Bounds on the spin states of a ligand-bridged chain of four spin-1/2 ions, with an extra electron

The cluster has seven orbitals and 11 electrons, with model parameters in eV:
- ions A, B, C and D: orbital d₁ at ε = −4; U = 8
- ligands L, M and P: orbital p at ε = −4; U = 4
Each atom has Σ εᵢnᵢ + U Σ nᵢ↑nᵢ↓. The hopping −t Σσ (c†ᵢσ cⱼσ + h.c.) has t = 1.5 for A(d₁)–L(p), B(d₁)–L(p), B(d₁)–M(p), C(d₁)–M(p), C(d₁)–P(p) and D(d₁)–P(p).

E(S) is this finite model's lowest energy with total spin S, measured from −24 eV, the rounded minimum without hopping. Which spin is lowest, and how much of the Hilbert space does a proof need?

Bounds are rounded outwards (lower ones down, upper ones up, after a tiny safety margin that can shift even round values). Differences and percentages come from the printed numbers.

Write n(s) for an atom with n electrons and spin s. The atomic multiplets used below are
- A, B, C and D: 1(1/2) at −4; 2(0) at 0
- L, M and P: 1(1/2) at −4; 2(0) at −4

Sort the states of spin S into classes by the multiplet on each atom, merging classes that differ by a symmetry of the bond pattern. If a state's parts have lengths xₖ, then ⟨H⟩ ≥ Σ fₖxₖ² − 2Σ τₖₗxₖxₗ, where fₖ is class k's atomic energy and τₖₗ, for l < k, is the norm of the hopping between two classes. So this comparison matrix's lowest eigenvalue bounds E(S) from below. The matrix has 40 classes for S = 1/2 and 19 classes for S = 3/2, of which the table lists the main ones.

class | A L B M C P D | f | τ to earlier rows, S = 1/2 | τ to earlier rows, S = 3/2 | x² at the bound, S = 1/2 | true weight
1 | 1(1/2) 2(0) 2(0) 2(0) 1(1/2) 2(0) 1(1/2) | 0 | – | – | 0.214 | 0.235
2 | 2(0) 2(0) 1(1/2) 2(0) 1(1/2) 2(0) 1(1/2) | 0 | – | – | 0.324 | 0.321
3 | 1(1/2) 2(0) 2(0) 1(1/2) 2(0) 2(0) 1(1/2) | 4 | 2.12 to 1 | 2.12 to 1 | 0.034 | 0.038
4 | 1(1/2) 2(0) 2(0) 2(0) 2(0) 1(1/2) 1(1/2) | 4 | 1.50 to 1 | 1.50 to 1 | 0.022 | 0.022
5 | 2(0) 1(1/2) 1(1/2) 2(0) 2(0) 2(0) 1(1/2) | 4 | 1.50 to 1 | 1.50 to 1 | 0.040 | 0.040
6 | 2(0) 1(1/2) 2(0) 2(0) 1(1/2) 2(0) 1(1/2) | 4 | 1.50 to 1, 1.50 to 2 | 1.50 to 1, 1.50 to 2 | 0.091 | 0.095
7 | 2(0) 2(0) 1(1/2) 1(1/2) 2(0) 2(0) 1(1/2) | 4 | 1.50 to 2 | 1.50 to 2 | 0.048 | 0.044
8 | 2(0) 2(0) 1(1/2) 2(0) 1(1/2) 1(1/2) 2(0) | 4 | 1.50 to 2 | 1.50 to 2 | 0.051 | 0.047
9 | 2(0) 2(0) 1(1/2) 2(0) 2(0) 1(1/2) 1(1/2) | 4 | 1.50 to 2 | 1.50 to 2 | 0.036 | 0.034
10 | 2(0) 2(0) 2(0) 1(1/2) 1(1/2) 2(0) 1(1/2) | 4 | 1.50 to 2 | 1.50 to 2 | 0.034 | 0.030
11 | 2(0) 1(1/2) 2(0) 1(1/2) 2(0) 2(0) 1(1/2) | 8 | 2.12 to 3, 1.50 to 5, 1.50 to 6, 1.50 to 7 | 2.12 to 3, 1.50 to 5, 1.50 to 6, 1.50 to 7 | 0.021 | 0.021
12 | 2(0) 1(1/2) 2(0) 2(0) 1(1/2) 1(1/2) 2(0) | 8 | 1.50 to 5, 1.50 to 6, 1.50 to 8 | 1.50 to 5, 1.50 to 6, 1.50 to 8 | 0.016 | 0.015
13 | 2(0) 1(1/2) 2(0) 2(0) 2(0) 1(1/2) 1(1/2) | 8 | 1.50 to 4, 1.50 to 6, 1.50 to 9 | 1.50 to 4, 1.50 to 6, 1.50 to 9 | 0.010 | 0.010
14 | 2(0) 2(0) 1(1/2) 1(1/2) 2(0) 1(1/2) 2(0) | 8 | 1.50 to 7, 1.50 to 8 | 1.50 to 7, 1.50 to 8 | 0.009 | 0.008
the rest | … | … | … | … | 0.050 | 0.040

With their entries unrounded, the whole matrices' lowest eigenvalues are at least −2.956 and −2.640. Next, keep all states below a cut in f. Alone they give an upper bound. Keeping their coupling to the rest, whose own block is replaced by floors from its comparison matrix, gives a lower bound. For S = 1/2 the cuts keep 8, 44, 80 and 106 of 112 states. The last row is a verified diagonalization, and the others took 0.2 s in all.

method | E(1/2) | E(3/2)
classes by charge alone | ≥ −2.956 | ≥ −2.640
classes by multiplet | ≥ −2.956 | ≥ −2.640
cut at 1 eV | [−2.956, 0.001] | [−2.640, 0.001]
cut at 6 eV | [−2.956, −2.183] | [−2.640, −2.183]
cut at 10 eV | [−2.884, −2.695] | [−2.640, −2.610]
cut at 16 eV | [−2.884, −2.853] | [−2.640, −2.639]
all states | [−2.8835, −2.8834] | [−2.6395, −2.6394]

For S = 1/2 the multiplet bound misses the last row's upper end by 0.0726 eV, or 2.5% of |E(1/2)|, which measures the gain from hopping. Making the true state's couplings between classes all negative changes nothing, so the slack comes from its parts not attaining the norms and floors. The ground state is a doublet, and the quartet is 243.9 to 244.1 meV higher. Given its upper bound, the rows down to classes by charge alone already exclude the other spin shown.

With every hopping scaled, the bound by multiplet and a numerical eigenvector give these brackets.

factor | E(1/2) | E(3/2) | width/|E(1/2)|
0.25 | [−0.20857, −0.20798] | [−0.20624, −0.20623] | 0.28%
0.5 | [−0.8096, −0.8017] | [−0.77780, −0.77779] | 0.99%
1.5 | [−5.942, −5.750] | [−5.01107, −5.01106] | 3.3%
2 | [−9.365, −9.039] | [−7.62847, −7.62846] | 3.6%